12 repelling beads joined by 11 springs into a tree

Classical beads a to l move in three dimensions. Each of the springs ab, bc, bh, bi, bj, bk, bl, cd, cf, cg, de has the energy r²/2, and each of the 66 pairs of beads adds 1/r², r being their distance. Springs can cross. Enclose the lowest energy E₀.

Bounds are rounded outwards (lower ones down, upper ones up), the best c down, and energies in other dimensions up. Unless stated otherwise, gaps come from the printed bounds, and shares of the gap are rounded so that they add up.

For any w > 0, 1/r² ≥ m(w) − wr²/2 with m = √(2w), and equality at w = 2/r⁴. Giving each pair a weight w leaves Σ m(w) plus a quadratic form in the positions, with the matrix Ω = L − L(w), where L is the springs' graph Laplacian and L(w) that of the weights. So Ω ⪰ 0 proves E₀ ≥ Σ m(w).

Equal weights. The degrees are 1, 7, 4, 2, 1, 1, 1, 1, 1, 1, 1, 1, and det(λ − L) = λ(λ − 1)⁶(λ⁵ − 16λ⁴ + 81λ³ − 148λ² + 82λ − 12). Its lowest nonzero root, 0.2311, must cover the eigenvalue 12w of L(w), so w = 0.01925 (rounded down) and E₀ ≥ 12.95.

Paths. There are 11, 28, 21, 6 pairs at graph distances D = 1, 2, 3, 4. Try w = c/D⁴. By Cauchy–Schwarz a pair's r² is at most D times the sum of r² along a shortest path, so it loads each spring there by c/D³, shared equally among such paths. The loads, divided by c, are
bc: 1 + 9/8 + 19/27 + 6/64 = 2.9225
cd: 1 + 4/8 + 9/27 + 6/64 = 1.9271
ab bh bi bj bk bl: 1 + 6/8 + 3/27 + 1/64 = 1.8767
cf cg: 1 + 3/8 + 7/27 = 1.6343
de: 1 + 1/8 + 3/27 + 6/64 = 1.3299
Loads up to 1 keep Ω ⪰ 0, so c ≈ 0.3422. The unrounded c gives m ≈ 0.8273, 0.2068, 0.0919, 0.0517 and E₀ ≥ 17.13. Testing Ω directly allows c = 0.5016, for 20.74.

Free weights. E is convex in the Gram matrix of the beads, so its minimum in 11 dimensions is easy to find, and its unrounded distances give the best w, here rounded down.
pairs | D | r | w | m | r in 3D
ab bh bi bj bk bl | 1 | 1.479 | 0.418 | 0.9143 | 1.50–1.52
bc | 1 | 1.880 | 0.16 | 0.5657 | 1.93
cd | 1 | 1.491 | 0.404 | 0.8989 | 1.50
cf cg | 1 | 1.383 | 0.547 | 1.0459 | 1.38
de | 1 | 1.280 | 0.745 | 1.2207 | 1.28
ac ch ci cj ck cl | 2 | 2.673 | 0.0391 | 0.2796 | 2.54–3.45
ah ai aj ak al hi hj hk hl ij ik il jk jl kl | 2 | 2.214 | 0.0832 | 0.4079 | 1.75–2.85
bd | 2 | 3.045 | 0.0232 | 0.2154 | 3.12
bf bg | 2 | 2.782 | 0.0333 | 0.2581 | 2.86
ce | 2 | 2.769 | 0.034 | 0.2608 | 2.78
df dg | 2 | 2.142 | 0.095 | 0.4359 | 2.10
fg | 2 | 2.067 | 0.109 | 0.4669 | 2.02
ad dh di dj dk dl | 3 | 3.688 | 0.0108 | 0.1470 | 3.11–4.57
af ag fh fi fj fk fl gh gi gj gk gl | 3 | 3.437 | 0.0143 | 0.1691 | 2.83–4.28
be | 3 | 4.243 | 0.00617 | 0.1111 | 4.33
ef eg | 3 | 3.201 | 0.019 | 0.1949 | 3.14
ae eh ei ej ek el | 4 | 4.795 | 0.00378 | 0.0869 | 4.04–5.71
Ω has the diagonal 0.084, 4.236, 2.073, 0.573, 0.154, 0.111, 0.111, 0.084, 0.084, 0.084, 0.084, 0.084, and exact elimination finds only the positive pivots 0.08, 0.190, 0.357, 0.256, 0.0005, 0.001, 0.0008, 0.0004, 0.0004, 0.0003, 0.0003. So E₀ ≥ 24.32. Weights of 14 digits (0.01 s) give 24.33, and with the best of 150 descents in 3D,
24.33 ≤ E₀ ≤ 25.04.

Relative to the upper bound, the gap is 48% with equal weights, 32% with paths, 17% with the best c and 2.8% with free weights. The relaxed optimum spans 8 dimensions (numerically), with Σx² = 29.6, 4.91, 2.45, 2.45, 2.45, 2.45, 2.45, 2.14 along its principal axes. The trial has Σx² = 33.1, 10.0, 7.64. Of the gap, from unrounded values, 0.1% is the quadratic form Ω, and the tangents lose 99.9%, led by the rows of ah (74.3%), af (12.2%) and ac (6.1%). The best energies found in 1D (43.87) and in 2D (27.04) obey the same bound.